The Neumann gap of a polyomino of 21 squares

· · A · · · ·
B C D · · · E
F G H I J K L
M N O P Q R ·
· S · · T U ·

With ∂ψ/∂n = 0 on the boundary of these 21 unit squares, the continuum −∇² has λ₁ = 0. Bound λ₂. Where does the comparison with a graph lose?

Bounds are rounded outwards (lower ones down, upper ones up). Widths come from the printed bounds.

Let m be the mean of ψ on a square. Over adjacent pairs, Σ(m − m′)² ≤ ∫|∇ψ|², and the variance within the squares is at most ∫|∇ψ|²/π². Adding the variances between and within them gives 1/λ₂ ≤ 1/a + 1/π², where a is the gap of the squares' graph Laplacian.

Dropping BF, CG, FM, GN, IP, JQ, KR and TU leaves a tree. Join every pair of squares by its path. By Cauchy–Schwarz, 21/a is at most the largest total length of the paths through one link.

link | smaller side | sizes | each side's summed distances to it | total length
HO | MNOPQRSTU | 9, 12 | 18, 26 | 9×12 + 12×18 + 9×26 = 558
HI | EIJKL | 5, 16 | 10, 38 | 5×16 + 16×10 + 5×38 = 430
OP | PQRTU | 5, 16 | 8, 43 | 5×16 + 16×8 + 5×43 = 423
IJ | EJKL | 4, 17 | 6, 54 | 4×17 + 17×6 + 4×54 = 386
PQ | QRTU | 4, 17 | 4, 59 | 4×17 + 17×4 + 4×59 = 372
JK | EKL | 3, 18 | 3, 71 | 3×18 + 18×3 + 3×71 = 321
DH | ABCD | 4, 17 | 4, 45 | 4×17 + 17×4 + 4×45 = 316
NO | MNS | 3, 18 | 2, 51 | 3×18 + 18×2 + 3×51 = 243
KL | EL | 2, 19 | 1, 89 | 2×19 + 19×1 + 2×89 = 235
QR | RU | 2, 19 | 1, 77 | 2×19 + 19×1 + 2×77 = 211
CD | BC | 2, 19 | 1, 63 | 2×19 + 19×1 + 2×63 = 183
GH | FG | 2, 19 | 1, 50 | 2×19 + 19×1 + 2×50 = 157
EL | E | 1, 20 | 0, 108 | 20 + 108 = 128
RU | U | 1, 20 | 0, 96 | 20 + 96 = 116
BC | B | 1, 20 | 0, 82 | 20 + 82 = 102
QT | T | 1, 20 | 0, 79 | 20 + 79 = 99
MN | M | 1, 20 | 0, 70 | 20 + 70 = 90
NS | S | 1, 20 | 0, 70 | 20 + 70 = 90
FG | F | 1, 20 | 0, 69 | 20 + 69 = 89
AD | A | 1, 20 | 0, 65 | 20 + 65 = 85

So a ≥ 7/186 and λ₂ ≥ 0.0374. The full Laplacian has the diagonal (1, 2, 3, 3, 1, 3, 4, 4, 3, 3, 3, 2, 2, 4, 3, 3, 4, 3, 1, 2, 2). With 0.128 taken off it, the pivots are 0.872, 1.87, 2.34, 1.30, 0.872, 2.18, 2.52, 2.27, 2.43, 2.46, 2.47, 0.320, 1.17, 1.71, 0.845, −0.190, 16.8, 2.55, 1.57, 1.43, 0.0040. Only P's is negative, so a > 0.128 and λ₂ ≥ 0.126. From above, try a bilinear ψ with these corner values:

  ·   · −13 −13   ·   ·   ·   ·
−15 −14 −12 −12   ·   ·  24  24
−15 −14 −11  −6   6  14  21  23
−15 −14 −10  −2   6  14  18  22
−15 −13 −10  −2   9  14  16   ·
  · −12 −13   ·  14  14  15   ·

Summed from A to U, ∫|∇ψ|² = (6 + 6 + 40 + 136 + 34 + 6 + 76 + 300 + 640 + 384 + 204 + 82 + 16 + 76 + 384 + 564 + 276 + 64 + 28 + 100 + 16)/6 = 573, ∫ψ² = (5628 + 7572 + 5872 + 3844 + 19060 + 7572 + 5440 + 2040 + 352 + 3792 + 10200 + 15916 + 7318 + 5008 + 1488 + 552 + 4296 + 8680 + 5194 + 5896 + 7840)/36 = 3710 and ∫ψ = 1/4. Without its mean, ψ gives λ₂ ≤ 0.155. On triangles of diameter h, Crouzeix–Raviart elements with Liu's correction, and conforming linear ones, give these lower and upper bounds:

h | edges | lower | upper | width/upper | time
1 | 140 | 0.134 | 0.155 | 14% | 10 ms
1/2 | 532 | 0.1402 | 0.1483 | 5.5% | 20 ms
1/4 | 2072 | 0.1426 | 0.1458 | 2.2% | 50 ms
1/8 | 8176 | 0.1435 | 0.1448 | 0.90% | 0.4 s (also bounding λ₃ to λ₆)

Test each step on an accurate normalized trial state, of energy 0.1442 (uncertified). Its Σ(m − m′)² is 0.129, which is 89% of that energy. Its means carry 98.9% of the norm, and their Rayleigh quotient on the graph is 0.130, against a ≈ 0.128. The largest jumps in m are 0.14 at IJ, 0.14 at HI, 0.14 at OP and 0.13 at PQ.